A correlation in the three-state Potts model with couplings of both signs on the dual bow-tie lattice with two types of bond

The infinite dual bow-tie lattice has sites A, B and C in each cell (x,y). With a bare letter meaning cell 0, the bonds of type 1 are the translates of A–B, A–B(1,0), B–C and B–C(−1,0); those of type 2 are the translates of A–C(0,−1). Each site has one of the colours a, b, c, and δᵢⱼ is 1 for equal colours and 0 otherwise. The Boltzmann weight has a factor 2^δᵢⱼ for each bond of type 1 and (2/3)^δᵢⱼ for each bond of type 2. Bound ⟨δᵢⱼ⟩ on sites A and B(1,0), averaged over the lattice's symmetries, in any periodic Gibbs state.

Bounds are rounded outwards (lower ones down, upper ones up), and the gaps between them come from the printed numbers.

Averaging over lattice symmetries and permuting the colours keeps a state Gibbs. In a Gibbs state any finite set of free sites has Boltzmann probabilities given its boundary (the Dobrushin–Lanford–Ruelle equations), but the boundary's distribution is unknown. So any quantity's average lies between its least and greatest conditional mean, and terms that average to zero by symmetry may be added to it first. The tables give these conditional means, with one boundary state for each distinct row of means, and in each ⟨X⟩ is the wanted average.

Let site 0 = A be free, with the boundary 1 = B, 2 = B(1,0), 3 = C(0,−1). Take X = (δ₀₁ + δ₀₂)/2.
boundary | odds a:b:c | X
aaa | 8:3:3 | 4/7
aab | 12:2:3 | 12/17
aba | 4:6:3 | 5/13
abc | 3:3:1 | 3/7
X is least at aba, so ⟨X⟩ ≥ 5/13. X is greatest at aab, so ⟨X⟩ ≤ 12/17.

Let sites 0 = A and 1 = B be free, with the boundary 2 = B(1,0), 3 = C(0,−1), 4 = A(−1,0), 5 = C, 6 = C(−1,0). Take X = δ₀₁, Y = δ₁₅, V = δ₂₅ and W = (δ₀₂ + δ₁₄ + δ₁₅ + δ₁₆ + δ₂₅)/5. By symmetry ⟨Y⟩ = ⟨V⟩, ⟨X⟩ = ⟨W⟩ and ⟨X⟩ = ⟨V⟩.
boundary | odds aa:ab:ac:ba:bb:bc:ca:cb:cc | X | Y | V | W | X − (4/13)(X − W) + (1/10)(X − V) | X + (7/25)(Y − V) + (9/13)(X − W) − (6/19)(X − V)
aaaaa | 64:4:4:24:6:3:24:3:6 | 38/69 | 56/69 | 1 | 91/115 | 0.580 | 0.473
aaaab | 32:8:4:12:12:3:12:6:6 | 10/19 | 56/95 | 1 | 277/475 | 0.496 | 0.522
aaaba | 32:8:4:12:12:3:12:6:6 | 10/19 | 26/95 | 0 | 182/475 | 0.535 | 0.536
aaabb | 16:16:4:6:24:3:6:12:6 | 46/93 | 52/93 | 0 | 56/155 | 0.503 | 0.587
aaabc | 8:4:4:3:6:3:3:3:6 | 1/2 | 13/40 | 0 | 7/25 | 0.482 | 0.585
aabab | 16:16:4:6:24:3:6:12:6 | 46/93 | 28/93 | 1 | 87/155 | 0.465 | 0.412
aabac | 8:4:4:3:6:3:3:3:6 | 1/2 | 7/20 | 1 | 12/25 | 0.444 | 0.490
aabbb | 8:32:4:3:48:3:3:24:6 | 62/131 | 104/131 | 0 | 356/655 | 0.542 | 0.497
aabbc | 8:16:8:3:24:6:3:12:12 | 11/23 | 13/23 | 0 | 81/230 | 0.487 | 0.573
aabcb | 8:16:8:3:24:6:3:12:12 | 11/23 | 13/46 | 0 | 81/230 | 0.487 | 0.494
abaaa | 96:6:6:16:4:2:24:3:6 | 106/163 | 136/163 | 1 | 679/815 | 0.672 | 0.588
abaab | 24:6:3:4:4:1:6:3:3 | 31/54 | 17/27 | 1 | 28/45 | 0.546 | 0.572
abaac | 48:6:12:8:4:4:12:3:12 | 64/109 | 68/109 | 1 | 339/545 | 0.557 | 0.5881
ababa | 24:6:3:4:4:1:6:3:3 | 31/54 | 13/54 | 0 | 19/45 | 0.585 | 0.565
ababb | 12:12:3:2:8:1:3:6:3 | 23/50 | 13/25 | 0 | 48/125 | 0.483 | 0.513
ababc | 12:6:6:2:4:2:3:3:6 | 1/2 | 13/44 | 0 | 17/55 | 0.491 | 0.557
abaca | 48:6:12:8:4:4:12:3:12 | 64/109 | 28/109 | 0 | 46/109 | 0.595 | 0.588
abacb | 12:6:6:2:4:2:3:3:6 | 1/2 | 7/22 | 0 | 17/55 | 0.491 | 0.563
abacc | 24:6:24:4:4:8:6:3:24 | 52/103 | 56/103 | 0 | 40/103 | 0.519 | 0.578
abbab | 12:12:3:2:8:1:3:6:3 | 23/50 | 17/50 | 1 | 73/125 | 0.444 | 0.360
abbac | 12:6:6:2:4:2:3:3:6 | 1/2 | 17/44 | 1 | 28/55 | 0.453 | 0.480
abbbb | 12:48:6:2:32:2:3:24:6 | 10/27 | 104/135 | 0 | 14/25 | 0.466 | 0.338
abbbc | 12:24:12:2:16:4:3:12:12 | 40/97 | 52/97 | 0 | 36/97 | 556/1261 | 0.461
abbcb | 12:24:12:2:16:4:3:12:12 | 40/97 | 28/97 | 0 | 36/97 | 556/1261 | 0.392
abbcc | 12:12:24:2:8:8:3:6:24 | 4/9 | 56/99 | 0 | 62/165 | 0.468 | 0.510
abcac | 24:6:24:4:4:8:6:3:24 | 52/103 | 34/103 | 1 | 303/515 | 0.481 | 0.416
abcbc | 12:12:24:2:8:8:3:6:24 | 4/9 | 26/99 | 0 | 62/165 | 0.468 | 0.425
abccc | 12:6:48:2:4:16:3:3:48 | 32/71 | 56/71 | 0 | 201/355 | 0.531 | 0.449
X − (4/13)(X − W) + (1/10)(X − V) is least at abbbc and abbcb, so ⟨X⟩ ≥ 556/1261. X + (7/25)(Y − V) + (9/13)(X − W) − (6/19)(X − V) is greatest at abaac, so ⟨X⟩ ≤ 0.5881.

Let sites 0 = A, 1 = B and 2 = C be free, with the boundary 3 = B(1,0), 4 = C(0,−1), 5 = A(−1,0), 6 = C(−1,0), 7 = A(0,1). Take X = (δ₀₁ + δ₁₂)/2 and Y = (δ₀₃ + δ₁₅ + δ₁₆ + δ₂₃)/4. By symmetry ⟨X⟩ = ⟨Y⟩.
boundary | X | Y | X − (1/4)(X − Y) | X + (3/5)(X − Y)
aaaaa | 302/561 | 334/561 | 0.553 | 0.504
aaaab | 0.5787 | 0.6493 | 0.596 | 0.536
aaaba | 458/899 | 0.414 | 0.486 | 0.567
aaabb | 515/996 | 227/498 | 0.502 | 0.554
aaabc | 0.5263 | 0.4574 | 0.509 | 0.568
aabba | 0.48223 | 0.50336 | 0.488 | 0.470
aabbb | 0.450 | 0.527 | 0.469 | 0.404
aabbc | 0.4767 | 0.5344 | 0.491 | 0.442
aabca | 53/109 | 329/872 | 0.459 | 0.552
aabcb | 111/235 | 767/1880 | 73/160 | 0.511
abaab | 0.6259 | 0.7015 | 0.645 | 0.581
abaac | 5/8 | 0.702 | 0.644 | 0.579
ababb | 149/278 | 0.497 | 0.526 | 0.559
ababc | 0.5418 | 0.4991 | 0.531 | 0.567
abacb | 0.5514 | 1/2 | 0.539 | 0.5822
abbbb | 0.4272 | 0.5495 | 0.458 | 0.354
abbbc | 49/109 | 0.5575 | 0.477 | 0.385
abbcb | 0.467 | 0.438 | 0.460 | 0.484
abbcc | 0.464 | 0.439 | 0.458 | 0.479
abccb | 296/621 | 0.5644 | 0.499 | 0.424
X − (1/4)(X − Y) is least at aabcb, so ⟨X⟩ ≥ 73/160. X + (3/5)(X − Y) is greatest at abacb, so ⟨X⟩ ≤ 0.5822.

Using every such identity gives a linear program for the boundary states' probabilities. Each row below adds one set of free sites, which replaces any that it contains. Gaps are relative to |⟨δᵢⱼ⟩ − 1/3|, the distance from random states, which is 0.181 at the last row's midpoint.
region added | unknowns | ⟨δᵢⱼ⟩ ≥ | ⟨δᵢⱼ⟩ ≤ | gap | time
each single site | 12 | 0.384 | 0.706 | 178% | 0.01 s
C(0,−1), A | 16 | 0.393 | 0.687 | 162% | <0.01 s
A, B | 49 | 0.461 | 0.579 | 65% | 0.02 s
A, B, C | 33 | 0.463 | 0.577 | 63% | 0.02 s
A, A(1,0), B(1,0) | 103 | 0.481 | 0.552 | 39% | 0.04 s
A, B, C, B(1,0) | 122 | 0.489 | 0.552 | 35% | 0.06 s
A, C, A(1,0), B(1,0), C(1,0) | 96 | 0.493 | 0.542 | 27% | 0.1 s
A, B, C, A(1,0), B(1,0), C(1,0) | 204 | 0.504 | 0.525 | 12% | 3 s

In row 6, the range is [0.474, 0.586] from one region and its own symmetries alone, the same with identities between single sites and [0.487, 0.552] with those between pairs. With the weight 2^(δᵢⱼ) changed to w^(δᵢⱼ), row 6 gives [0.378, 0.390] at w = 5/4, [0.420, 0.443] at w = 3/2, [0.579, 0.745] at w = 3 and [0.663, 0.915] at w = 5.